Weighted clusters for the spin-1/2 Heisenberg model on the Kekulé honeycomb lattice, J = (0.2, 1)

Spins 1/2 sit on the infinite Kekulé honeycomb lattice. Its 2D cell has six sites (A1 to A6), and A6(0,−1) is A6 shifted by (0,−1) cells. Each cell's nine bonds form two symmetry classes:
class 1, J₁ = 0.2: A1–A2, A1–A4, A2–A3, A3–A6, A4–A5, A5–A6 (making hexagons)
class 2, J₂ = 1: A1–A6(0,−1), A2–A5(1,−1), A3–A4(1,0) (making dimers)
H = Σ J Sᵢ·Sⱼ counts each bond once, with ħ = 1. Bound the ground-state energy per site, e.

Bounds are rounded outwards (lower ones down, upper ones up), and a tiny safety margin can shift even round values. Gaps and percentages come from the printed numbers.

Let c₁, c₂ be the means of ⟨S·S⟩ over each class. Then e = 0.2 c₁ + 0.5 c₂. Adding angular momenta shows c₂ ≥ −3/4 on a bond and c₁ + c₂ ≥ −1 on a two-arm star (A1, A2, A6(0,−1)). Multiplying by 0.3 and 0.2 and summing gives e ≥ −0.4250.

Any state bounds e from above. These repeat a unit along the given cell vectors, perhaps with commuting or disjoint gates on top, so that interval arithmetic can evaluate them on the infinite lattice.
optimized unit | repeated by | e ≤
six unentangled spins | (1,0) (0,1) | −0.175 + 10⁻⁶
six spins with 9 commuting gates exp(−iθSᶻSᶻ), one a bond, in local axes | (1,0) (0,1) | −0.375 + 10⁻⁶
one 12-site cluster | (1,0) (1,−2) | −0.3774
one 12-site cluster joined by three 4-site gates | (1,0) (1,−2) | −0.3783

For Anderson's cluster bound, spread one cell's total couplings, 1.2 for c₁ and 3 for c₂, over the matching terms in a cluster, to make an operator W. Averaged over its symmetry copies, ⟨W⟩ = 6e in the ground state, so e ≥ λ/6 for its lowest eigenvalue λ. The weights can be tuned, and other terms added with weights that cancel over equivalent places, since neither changes that average. These are six of 44 clusters tried with tuned weights, each the best trade-off of bound and simplicity in its size range, except V, picked as a weaker contrast:
I, A1 with its three neighbours: A1, A6(0,−1), A2, A4
II, A1 with its three neighbours and four further sites: A1, A6(0,−1), A2, A4, A3(−1,0), A5(1,−1), A3(0,−1), A5(0,−1)
III, a class-2 bond with its four neighbours and four further sites: A1, A6(0,−1), A2, A4, A3(0,−1), A5(0,−1), A2(−1,0), A3(−1,0), A4(1,−1), A5(1,−1)
IV, A1 with its three neighbours and eight further sites: A1, A6(0,−1), A2, A4, A3(−1,0), A5(1,−1), A3(0,−1), A5(0,−1), A2(−1,0), A4(1,−1), A6(−1,0), A6(1,−1)
V, a class-1 hexagon with its six neighbours: A1, A2, A3, A6, A5, A4, A1(0,1), A3(−1,0), A4(1,0), A6(0,−1), A2(−1,1), A5(1,−1)
VI, a class-2 bond with its four neighbours and eight further sites: A1, A6(0,−1), A2, A4, A3(0,−1), A5(0,−1), A2(−1,0), A3(−1,0), A4(1,−1), A5(1,−1), A3, A5, A2(0,−1), A4(0,−1)

The table has certified lower bounds on e, with the number of free weights in brackets. The gap is from a row's best bound to the best trial state's energy, relative to that energy's magnitude, 0.3783.
cluster | sites | bonds by class | equal weights | tuned weights | added pair terms | added four-site terms | gap | seconds
I | 4 | 2+1 | −0.3859 | none free | none free | none free | 2.0% | <0.1
II | 8 | 4+3 | −0.3867 | −0.3804 (2) | −0.3798 (7) | −0.3798 (18) | 0.40% | 0.3
III | 10 | 6+5 | −0.3826 | −0.3798 (2) | −0.3798 (5) | −0.3798 (20) | 0.40% | 0.4
IV | 12 | 8+5 | −0.3818 | −0.3797 (5) | −0.3795 (21) | not run | 0.32% | 0.9
V | 12 | 6+6 | −0.3833 | none free | none free | none free | 1.3% | 0.2
VI | 14 | 10+5 | −0.3814 | −0.3796 (3) | −0.3795 (12) | not run | 0.32% | 2
On IV, tuned weights close 60% of the gap from −0.3818 and added pair terms 5.7%. The 10 sites of III beat the 12 of V by 0.0035.

Number the sites of II from 1 to 8. Each row's terms share its weight evenly.
for | terms | equal weight | mean in a ground state of that W | tuned weight
c₁ | 1–3, 1–4 | 0.6 | −0.068 | 0.7
c₁ | 2–7, 2–8 | 0.6 | −0.177 | 0.5
c₂ | 1–2 | 1 | −0.685 | 2.7
c₂ | 3–6, 4–5 | 2 | −0.744 | 0.3
Equal weights let c₂ be −0.744 on 3–6 but −0.685 on the equivalent 1–2. Tuning gives these two terms the weights 0.15 and 2.7, and both means become −0.737 in a mixture of the tuned W's lowest states. For total Sᶻ = 0, 1, 2, 3, 4, W's lowest levels are −2.2820, −2.2820, −2.1283, −1.9676, 1.0500. With these rounded weights, interval Cholesky factorization proves W ≥ −2.2820, so e ≥ −0.3804.

That optimum still tells apart operators that the lattice makes equivalent. Added terms equalize the set below, the best of up to four tried, using one of the five further free weights.
added terms | mean beforehand | weight
S·S on 3–4 | 0.035 | −0.019
S·S on 7–8 | 0.250 | 0.019
The four earlier weights are now 0.62, 0.58, 2.672, 0.328. With this rounding, W ≥ −2.2785, so e ≥ −0.3798, a gain of 0.0006.

The best lower bound is the table's entry for IV with added pair terms, whose certificate isn't printed. So −0.3795 ≤ e ≤ −0.3783. Quantum Monte Carlo on 864 sites at temperature 1/40 gives an uncertified −0.3792 ± 0.0001.

Retuning cluster IV, without added terms, at other values of J₁ gives these bounds, beside its uncertified means:
J₁ | e ≥ | c₁ | c₂
−0.4 | −0.3892 | 0.07 | −0.72
−0.2 | −0.3787 | 0.04 | −0.74
0 | −0.3751 | 0.00 | −0.75
0.4 | −0.3991 | −0.15 | −0.67
0.6 | −0.4449 | −0.30 | −0.53
1 | −0.5971 | −0.43 | −0.34
Used as a trial state at another J₁, the original ground state has energy e + (c₁)(J₁ − 0.2), which can't be below that row's bound. Since e ≤ −0.3783, J₁ = 0.4 gives c₁ ≥ (−0.3991 + 0.3783)/0.2 ≥ −0.104 and J₁ = 0 gives c₁ ≤ (−0.3751 + 0.3783)/(−0.2) ≤ −0.016.